Necessary and sufficient conditions for the well e^(−r) − e^(−3r)/2 to bind

In the continuum in three dimensions, H = −∇² − g v(r) (ħ = 1, mass ½), with v(r) = e^(−r) − e^(−3r)/2. For angular momenta ℓ = 0, 1, 2, 3, 5, 7 and 10, bound the coupling at which the first bound state appears.

Bounds and their coefficients are rounded outwards (lower bounds down, sufficient couplings up). The table of lower bounds and the errors come from the printed numbers.

With t = ln r and λ = ℓ + ½, a sector binds exactly when some w(t), which stands for √r times the radial function, has ∫(w′² + λ²w²) dt < g∫q w² dt, where q = r²v. Hölder's inequality and the sharp Sobolev inequality on the line then require g^p I(p) ≥ C(2λ)^(2p−1), with I(p) = ∫q^p dt and C = p^p Γ(p)²/((p − 1)^(p−1) Γ(2p)) (Glaser–Martin–Grosse–Thirring). p = 1 is Bargmann's condition.

I(1) = ∫ [r e^(−r) − r e^(−3r)/2] dr = 1 − 1/18 = 17/18 ≈ 0.944444, so g ≥ 36λ/17
I(5/4) = ∫ r^(3/2) (e^(−r) − e^(−3r)/2)^(5/4) dr ≈ 0.718201, so g ≥ 3.3602λ^(6/5)
I(3/2) = ∫ r²(e^(−r) − e^(−3r)/2)^(3/2) dr ≈ 0.558775, so g ≥ 3.7643λ^(4/3)
I(2) = ∫ [r³e^(−2r) − r³e^(−4r) + r³e^(−6r)/4] dr = 3/8 − 3/128 + 1/864 = 1219/3456 ≈ 0.352720, so g ≥ 3.8885λ^(3/2)
I(3) = ∫ [r⁵e^(−3r) − 3r⁵e^(−5r)/2 + 3r⁵e^(−7r)/4 − r⁵e^(−9r)/8] dr = 40/243 − 36/3125 + 90/117649 − 5/177147 ≈ 0.153826, so g ≥ 3.6038λ^(5/3)
I(4) = ∫ [r⁷e^(−4r) − 2r⁷e^(−6r) + 3r⁷e^(−8r)/2 − r⁷e^(−10r)/2 + r⁷e^(−12r)/16] dr = 315/4096 − 35/5832 + 945/2097152 − 63/2500000 + 35/47775744 ≈ 0.0713291, so g ≥ 3.3202λ^(7/4)
I(6) = ∫ [r¹¹e^(−6r) − 3r¹¹e^(−8r) + 15r¹¹e^(−10r)/4 − 5r¹¹e^(−12r)/2 + 15r¹¹e^(−14r)/16 − 3r¹¹e^(−16r)/16 + r¹¹e^(−18r)/64] dr ≈ 0.0167341, so g ≥ 2.9500λ^(11/6)
p → ∞ is Hardy's bound. q peaks at r ≈ 2.04, where dq/dr = r(3r − 2)e^(−3r)/2 − r(r − 2)e^(−r) vanishes, and q ≤ 0.53656 gives g ≥ 1.8637λ².

The resulting lower bounds on g are:
ℓ | p = 1 | 5/4 | 3/2 | 2 | 3 | 4 | 6 | ∞
0 | 1.05 | 1.462 | 1.493 | 1.37 | 1.13 | 0.987 | 0.827 | 0.465
1 | 3.17 | 5.46 | 6.46 | 7.143 | 7.08 | 6.75 | 6.20 | 4.19
2 | 5.29 | 10.0 | 12.7 | 15.3 | 16.595 | 16.50 | 15.82 | 11.6
3 | 7.41 | 15.1 | 20.0 | 25.4 | 29.07 | 29.736 | 29.32 | 22.8
5 | 11.6 | 25.9 | 36.5 | 50.1 | 61.7 | 65.5 | 67.166 | 56.3
7 | 15.8 | 37.7 | 55.2 | 79.8 | 103 | 112.8 | 118.60 | 104
10 | 22.2 | 56.4 | 86.5 | 132 | 181 | 203 | 219.7 | 205

Martin's s-wave condition is g² ∫v dr ∫r²v dr ≥ 1. Here ∫v dr = 1 − 1/6 = 5/6 ≈ 0.833333 and ∫r²v dr = 2 − 1/27 = 53/27 ≈ 1.96296, so g ≥ 0.78.

Any trial w gives a sufficient coupling, the left side's integral over the right's. Calogero's has a kink at r = R, and the Sobolev optimizers are smooth.
ℓ = 0: √min(r/R, R/r) with R = 1.8 gives 1/0.57687, or 1.74. √sech(ln(r/1.8)) gives (3π/8)/0.781475, or 1.5076.
ℓ = 1: min(r/R, R/r)^(3/2) with R = 1.9 gives 3/0.30303, or 9.91. sech(3 ln(r/1.9)/2) gives 4/0.548721, or 7.290.
ℓ = 2: min(r/R, R/r)^(5/2) with R = 2 gives 5/0.19956, or 25.1. sech²(5 ln(r/1.9)/4) gives 8/0.479467, or 16.686.
ℓ = 3: min(r/R, R/r)^(7/2) with R = 2 gives 7/0.14730, or 47.6. sech³(7 ln(r/1.9)/6) gives (64/5)/0.429269, or 29.819.
ℓ = 5: min(r/R, R/r)^(11/2) with R = 2.1 gives 11/0.095763, or 114.9. sech⁵(11 ln(r/2)/10) gives (512/21)/0.362606, or 67.239.
ℓ = 7: min(r/R, R/r)^(15/2) with R = 1.9 gives 15/0.070567, or 213. sech⁸(15 ln(r/2)/16) gives (98304/2431)/0.337930, or 119.67.
ℓ = 10: min(r/R, R/r)^(21/2) with R = 1.9 gives 21/0.050620, or 415. sech⁸(21 ln(r/2)/16) gives (688128/12155)/0.250070, or 226.39.

A validated node count gives the true thresholds, and relative errors are measured from the middle of its interval. The table has them for the better upper bound and for the best finite p above. Its last columns share out the latter's loss, unless that is negligible, between the two inequalities, in the true state (uncertified).
ℓ | between | upper bound's error | p | its error | Hölder's share | Sobolev's
0 | 1.50447 and 1.50448 | 0.21% | 3/2 | 0.76% | 81% | 19%
1 | 7.2358 and 7.2359 | 0.75% | 2 | 1.3% | 63% | 37%
2 | 16.6537 and 16.6538 | 0.19% | 3 | 0.35% | 67% | 33%
3 | 29.7835 and 29.7836 | 0.12% | 4 | 0.16% | 69% | 31%
5 | 67.2078 and 67.2079 | 0.046% | 6 | 0.062% | 71% | 29%
7 | 119.532 and 119.533 | 0.12% | 6 | 0.78% | 54% | 46%
10 | 225.970 and 225.971 | 0.19% | 6 | 2.8% | 52% | 48%